O(6) quantum rotors on the maple-leaf lattice

Each site of the infinite maple-leaf lattice (the 3.3.3.3.6 tiling, whose bonds form disjoint hexagons, disjoint triangles and dimers) has a unit vector n with 6 components, whose squared angular momentum L² has levels l(l + 4). A site has 2 hexagon bonds, 2 triangle bonds and 1 dimer bond.
H = ½ Σ L_i² − 12 Σ_hexagon n_i·n_j − 6 Σ_triangle n_i·n_j − 12 Σ_dimer n_i·n_j.
Bound the ground-state energy per site, e.

Bounds are rounded outwards (lower ones down, upper ones up). Gaps come from the printed bounds.

Write the coupling as −24n·γn, where the matrix γ has 1/4 on hexagon bonds, 1/8 on triangle bonds and 1/4 on dimer bonds. Then −1 ≤ γ ≤ 1, and dropping L² gives e ≥ −24. Next give each bond the share |γ_ij| of its ends' kinetic energy. Its ground state is rotation invariant, and there it is |γ_ij| times the pendulum L² − 48 cos θ, with cos θ = n_i·n_j, which is tridiagonal on the zonal harmonics C_l, since cos θ C_l = ((l + 4)C_(l+1) + l C_(l−1))/(2l + 4). Its off-diagonal entries are negative, so putting any positive numbers in place of the C_l bounds it by the least ratio of a row's value to its C_l. Successive ratios C_l/C_(l−1) = 0.573, 0.464, 0.379, 0.313, 0.262, 0.225, 0.249, 1, 1, … give at least −27.53. The shares add up to ½ per site, so e ≥ −13.765.

Completing a square gives L_i² ≥ div F_i − F_i² for any tangent field F_i. For a matrix B = b(γ), let F_i be the part of (Bn)_i tangent to the sphere, and s = n_i·(Bn)_i. Then L_i² ≥ 5(B_ii − s) + s² − (Bn)_i², and s² − 5s ≥ −25/4. What is left of H is a quadratic form in unit vectors, which its extreme eigenvalue bounds, so
e ≥ (5/2) tr b − 25/8 − ½ max(b² + 48γ),
with the trace taken per site and the maximum over −1 ≤ γ ≤ 1. Closed walks, with steps u = 1/4, v = 1/8 and w = 1/4, give tr γ² = 2u² + 2v² + w² = 7/32, tr γ³ = 6uvw + 2v³ = 13/256, tr γ⁴ = 6u⁴ + 20u²v² + 8u²w² + 8uv²w + 6v⁴ + 8v²w² + w⁴ = 195/2048 and tr γ⁵ = 50u³vw + 30u²v³ + 10u²vw² + 50uv³w + 20uvw³ + 10v⁵ + 10v³w² = 825/16384, while tr γ = 0.
b = 5.66 − 4.24γ has tr b = 5.66 and b² + 48γ = 32.0356 + 0.0032γ + 17.9776γ² ≤ 50.017, so e ≥ −13.984.
b = 6.88 − 4.09γ − 2.2γ² has tr b = 6.39875 and b² + 48γ = 47.3344 − 8.2784γ − 13.5439γ² + 17.996γ³ + 4.84γ⁴ ≤ 48.349, so e ≥ −11.303.
b = 6.94 − 3.57γ − 1.81γ² − 1.1γ³ has tr b ≈ 6.48820 and b² + 48γ = 48.1636 − 1.5516γ − 12.3779γ² − 2.3446γ³ + 11.1301γ⁴ + 3.982γ⁵ + 1.21γ⁶ ≤ 48.214, so e ≥ −11.012.
The spherical model's b = √(48 − 48γ) has tr b ≥ 6.6472 by Gauss quadrature, so e ≥ −10.507, which is the spin-wave energy less 25/8.

From above, independent rotors with |ψ|² = exp(κ cos θ) have ⟨cos θ⟩ = m(κ) = I₃(κ)/I₂(κ) and energy (5/8)κm − 24m². At κ = 12, m = 0.8058 and e ≤ −9.540. If |ψ|² is the distribution of the directions of correlated Gaussian vectors, the bound is only −8.719.

The table collects the lower bounds, by the degree of b. Gaps to −9.540 are relative to the best trial state's |e|, 9.540.
method | e ≥ | gap | seconds
single bonds | −13.765 | 44% | –
degree 1 | −13.984 | 47% | 0.004
degree 2 | −11.303 | 18% | 0.007
degree 3 | −11.012 | 15% | 0.009
degree 5 | −10.663 | 12% | 0.02
degree 8 | −10.546 | 11% | 0.1
square root | −10.507 | 10% | 0.2
So −10.507 ≤ e ≤ −9.540. Second-order perturbation theory gives −(144 + 36 + 1/2 × 144)/30 ≈ −8.400, above a trial state. Spin waves give −24 + 5/2 × 6.647 ≈ −7.38, above a trial state.

With N components, the coupling scaled as N(N − 1), and the better lower bound's gap relative to the size of the upper bound:
N | factor | e ≥ (bonds) | e ≥ (square root) | e ≤ | state | gap
2 | 1/15 | −1.002 | −0.867 | −0.764 | product | 13%
3 | 0.2 | −2.872 | −2.328 | −2.088 | product | 11%
5 | 2/3 | −9.25 | −7.15 | −6.47 | product | 11%
9 | 2.4 | −32.62 | −24.41 | −22.26 | product | 9.7%
16 | 8 | −107.55 | −79.12 | −73.97 | Gaussian | 7.0%
32 | 496/15 | −441.45 | −321.26 | −310.75 | Gaussian | 3.4%